Moment hierarchy for a Kitaev–Γ-type model on the hyperoctagon lattice, Γ = 0.5

Spins 1/2 with Pauli matrices σ = (X, Y, Z) sit on the infinite hyperoctagon lattice (the cubic three-coordinated net (10,3)-a). Its 3D cell has four sites (A1 to A4), and A4(1,0,0) is A4 shifted by (1,0,0) cells. Each cell's six bonds are equivalent, with K = 1: x-bonds A1–A2, A3–A4(1,0,0); y-bonds A1–A3(0,1,0), A2–A4; z-bonds A1–A4(0,0,−1), A2–A3.
H = Σ K σᵞᵢσᵞⱼ + Γ Σ (σᵅᵢσᵝⱼ + σᵝᵢσᵅⱼ) counts each bond once, with Γ = 0.5. Here γ is the bond's own axis, and α and β are the other two. Bound the ground-state energy per site, e.

Bounds and proved ranges are rounded outwards (lower ends down, upper ends up). Gaps and percentages come from the printed numbers.

Let k be the mean of ⟨σᵞσᵞ⟩ over the bonds and g that of ⟨σᵅσᵝ + σᵝσᵅ⟩ over the bonds. Then e = 1.5 k + 0.75 g. A symmetry that permutes the bonds' axes permutes X, Y and Z with them, by a rotation that includes time reversal if the permutation is odd. Squares give a first bound. Products are symmetrized, so that anticommuting strings cancel, and a string outside H is bounded by ±1.
Call A1 site 0 and A2, A3(0,1,0), A4(0,0,−1) sites 1 to 3, with T₁ = X₀X₁+Y₀Y₂+Z₀Z₃ and T₂ = X₀Z₂+X₀Y₃+Y₀Z₁+Y₀X₃+Z₀Y₁+Z₀X₂. For V = 2.63 + T₁ + 0.38 T₂,
  0 ≤ V² = 6.9169 + 5.26 T₁ + 1.9988 T₂ + T₁² + 0.76 T₁T₂ + 0.1444 T₂².
On average T₁ = 3k, T₂ = 3g, T₁² = 3, T₁T₂ ≤ 6 + 3g and T₂² ≤ 12 + 6k, so 16.6464 k + 8.2764 g ≥ −16.2097.
Multiplying by 0.09011 gives e ≥ −1.46066 + R, with the remainder R = −0.000008 k + 0.00422 g (rounded away from zero). Since k ≤ 1 and g ≥ −2, R ≥ −0.00845. So e ≥ −1.4692.

Any state bounds e from above. These repeat a unit along the given cell vectors, perhaps with commuting or disjoint gates on top, so that interval arithmetic can evaluate them on the infinite lattice.
optimized unit | repeated by | e ≤
eight unentangled spins | (1,1,0) (1,0,1) (0,1,1) | −1 + 10⁻⁶
eight spins with 12 commuting gates exp(−iθSᶻSᶻ), one a bond, in local axes | (1,1,0) (1,0,1) (0,1,1) | −1.0305
one 16-site cluster | (1,1,2) (1,−1,0) (0,1,−1) | −1.0238
one 16-site cluster joined by one 4-site and four 3-site gates | (1,1,2) (1,−1,0) (0,1,−1) | −1.0331

The matrix ⟨P†Q⟩ over any list of operators is positive semidefinite in every state. A ground state averaged over symmetries keeps its energy, so entries can be equated under translations and 24 point operations, and many vanish or coincide by spin symmetries and time reversal. Optimizing over the remaining entries, or moments, is a semidefinite program, whose dual certificate is verified in interval arithmetic. The list is centred on A1, with 1 included, and reach is the sum of an operator's sites' distances from the centre, in bonds. For example, with A1, A2, A3(0,1,0), A4(0,0,−1) as sites 0 to 3, the matrix's real part includes
P \ Q | X₀ | X₁ | Y₃ | iZ₀Y₂ | iZ₀Z₁
X₀ | 1 | k | (1/2)g | k | (1/2)g
X₁ | k | 1 | ⟨X₁Y₃⟩ | 0 | (1/2)g
Y₃ | (1/2)g | ⟨X₁Y₃⟩ | 1 | 0 | 0
iZ₀Y₂ | k | 0 | 0 | 1 | ⟨X₁Y₃⟩
iZ₀Z₁ | (1/2)g | (1/2)g | 0 | ⟨X₁Y₃⟩ | 1

rung | operators added (how many) | moments | e ≥ | relative gap to −1.0331 | uncertified k, g | seconds
1 | X, Y, Z to reach 1 (12); H's own bond strings to reach 1 (9) | 10 | −1.1387 | 10% | −0.56, −0.39 | <0.1
2 | X, Y, Z to reach 3 (66); H's own bond strings to reach 3 (27) | 151 | −1.1387 | 10% | −0.56, −0.39 | <0.1
3 | other Pauli strings on bonds to reach 1 (18) | 187 | −1.0869 | 5.2% | −0.50, −0.45 | 0.1
4 | products of spins two steps apart to reach 2 (81) | 460 | −1.0622 | 2.8% | −0.47, −0.47 | 0.5
5 | three-spin products to reach 2 (81) | 838 | −1.0605 | 2.7% | −0.47, −0.47 | 1
6 | X, Y, Z to reach 4 (138); H's own bond strings to reach 5 (63); other Pauli strings on bonds to reach 5 (126) | 3875 | −1.0475 | 1.4% | −0.45, −0.50 | 22
Three-spin products live on connected triples.

Starting from rung 5's −1.0605, each group of operators is either dropped or extended by one shell, and the extensions' gains were used to choose rung 6:
operators | e ≥ if dropped | next reach (how many) | moments | e ≥ if extended
X, Y, Z | −1.0663 | 4 (138) | 1943 | −1.0520
H's own bond strings | −1.0622 | 5 (63) | 1292 | −1.0582
other Pauli strings on bonds | −1.0645 | 3 (54) | 1042 | −1.0558
products of spins two steps apart | −1.0759 | 4 (216) | 2728 | −1.0552
three-spin products | −1.0622 | 3 (243) | 1690 | −1.0541
Dropping products of spins two steps apart costs most, 0.0154 or 56% of that rung's gap. Of the extensions that were run, that of X, Y, Z gains most, 0.0085 or 31% of that rung's gap. Adding other Pauli strings on bonds gained 0.0518 at first, but only 0.004 of that is lost by dropping them now.

Rung 6 raises the −1.4692 worked out above to −1.0475, with a separate certificate that isn't printed. So −1.0475 ≤ e ≤ −1.0331, which is 0.0331 to 0.0475 below the unentangled state's −1. Diagonalizing 16 sites with periods (1,2,1) (1,0,1) (1,0,−1) gives an uncertified −1.0373. Minimizing and maximizing a mean under rung 5 and e ≤ −1.0331 bounds it too.
symmetry-averaged mean | rung 6, uncertified | best trial state | proved range
k | −0.450 | −0.410 | −0.532 to −0.384
g | −0.496 | −0.557 | −0.609 to −0.314

At other values of Γ, rung 5 and a state with commuting gates, its repeating unit and angles chosen afresh for each row, give these bounds, beside the rung's uncertified means:
Γ | e ≥ | e ≤ | relative gap | k | g
−0.1 | −0.8728 | −0.7468 | 17% | −0.57 | 0.10
0.1 | −0.8728 | −0.7478 | 17% | −0.57 | −0.10
0.3 | −0.9389 | −0.8716 | 7.7% | −0.53 | −0.33
0.7 | −1.2178 | −1.2093 | 0.70% | −0.41 | −0.57
0.9 | −1.4015 | −1.4008 | 0.050% | −0.35 | −0.65
1.3 | −1.8135 | −1.8062 | 0.40% | −0.26 | −0.73